An acceptor in a spherical valence band under uniaxial strain

The Luttinger parameters are γ₁ = 1 and γ₂ = γ₃ = 0.1. With spin-3/2 matrices J, in effective atomic units, H = 0.625p² − 0.1(p·J)² + 0.05J_z² − 1/r. Enclose E, the lowest level with F_z = L_z + J_z = 1/2 and odd parity, in the 3D continuum.

Bounds are rounded outwards (lower ones down, upper ones up). Gaps and percentages come from the printed numbers.

The bands' inverse masses are 0.8 and 1.2. At p = 0 the states J_z = 3/2, 1/2, −1/2, −3/2 have energies 0.1125, 0.0125, 0.0125 and 0.1125, so the lowest edge is E₀ = 0.0125. The kinetic energy is ½p·Gp for a 12×12 matrix G, whose symmetric choice has eigenvalues 0.6 (×4), 1.1 (×6) and 1.5 (×2). The momenta commute, so 0.2iε_abc J_c can be added to G_ab for free, which makes them 0.8 (×10) and 2 (×2).

The kinetic energy is at least 0.4p², and the sector's lowest Coulomb level has n = 2, so E ≥ −1/(2·0.8·2²) + 0.0125 ≥ −0.1438. From above, the trial function r e^(−λr) with nℓ, m, spin = 2p, 1, −1/2 has ⟨H⟩ = 0.48λ² − 0.5λ + 0.0125, and λ = 0.52 gives E ≤ −0.1177.

To prove E ≥ ε, show that H − ε has no negative eigenvalue. For a share t of the kinetic energy, write H − ε = [t(p² + λ²)/2 − 1/r] + W. The bracket is diagonal in the Sturmians, which are Coulomb functions with the common exponent λ and ⟨1/r⟩ = 1. Its entries are tλn − 1, with n = radial nodes + ℓ + 1, so only the first few are negative. W is a sum of squares ‖Xψ‖². Projecting each Xψ on a few Sturmians can only lower it, and leaves a finite matrix (Bazley–Fox).

Now every square is projected on n ≤ N + 1 and ℓ ≤ max ℓ + 1. The upper bound is Rayleigh–Ritz's on n ≤ N, with its own λ, and both are checked in interval arithmetic.
N | max ℓ | functions | λ | t | lower | upper | gap/binding | seconds, given λ
2 | 1 | 3 | 0.6 | 0.77 | −0.1267 | −0.1214 | 0.039 | 0.04
3 | 2 | 6 | 0.55 | 0.798 | −0.12520 | −0.1225 | 0.020 | 0.04
4 | 3 | 13 | 0.55 | 0.798 | −0.12486 | −0.12429 | 0.0042 | 0.04
6 | 5 | 31 | 0.55 | 0.798 | −0.124715 | −0.1246711 | 3.2e-4 | 0.05
8 | 6 | 53 | 0.55 | 0.798 | −0.124690 | −0.1246768 | 9.6e-5 | 0.06
11 | 7 | 102 | 0.55 | 0.798 | −0.1246814 | −0.12467812 | 2.4e-5 | 0.1
15 | 8 | 162 | 0.55 | 0.798 | −0.12467905 | −0.124678235 | 5.9e-6 | 0.1
21 | 9 | 300 | 0.55 | 0.798 | −0.12467843 | −0.124678245 | 1.3e-6 | 0.3
29 | 11 | 524 | 0.55 | 0.798 | −0.124678287 | −0.124678246 | 3.0e-7 | 1
The binding energy obeys 0.137178246 ≤ E₀ − E ≤ 0.137178287, and relative gaps use its lower end. The earlier lower bound falls short of the best upper one by 14% (heaviest mass).

At N = 11 and ε = −0.1246814, W = ½p·(G − 0.798)p + diag(0.1164839, 0.0164839, 0.0164839, 0.1164839).

Keeping only the lowest angular momenta, at N = 11 and the same λ, with t searched afresh:
max ℓ | its weight in ψ at N = 29 (uncertified) | lower | upper
1 | 0.9928 | −0.12553 | −0.1226
3 | 0.0071 | −0.1246816 | −0.1246772
5 | 2.8e-6 | −0.1246814 | −0.12467812

The best Ritz function's moments (uncertified), with the first trial's in brackets, are ⟨1/r⟩ ≈ 0.282 (0.260), ⟨r⟩ ≈ 4.46 (4.81), ⟨p²⟩ ≈ 0.324 (0.270), ⟨J_z⟩ ≈ −0.418 (−0.500) and ⟨J_z²⟩ ≈ 0.331 (0.250).

Other levels, bounded the same way:
sector | level | lower | upper | level − E ≥ | ≤
F_z = 3/2, even | 1 | −0.40780 | −0.40776 | −0.28313 | −0.28308
F_z = 1/2, even | 1 | −0.50503 | −0.50499 | −0.38036 | −0.38031
F_z = 3/2, odd | 1 | −0.12330 | −0.12329 | 0.00137 | 0.00139

Varying the coefficient of J_z²:
coefficient of J_z² | E₀ | binding at least | at most
0 | 0 | 0.15119 | 0.15121
0.025 | 0.00625 | 0.14040 | 0.14042
0.05 | 0.0125 | 0.13717 | 0.13718
0.1 | 0.025 | 0.13482 | 0.13483
0.2 | 0.05 | 0.13323 | 0.13324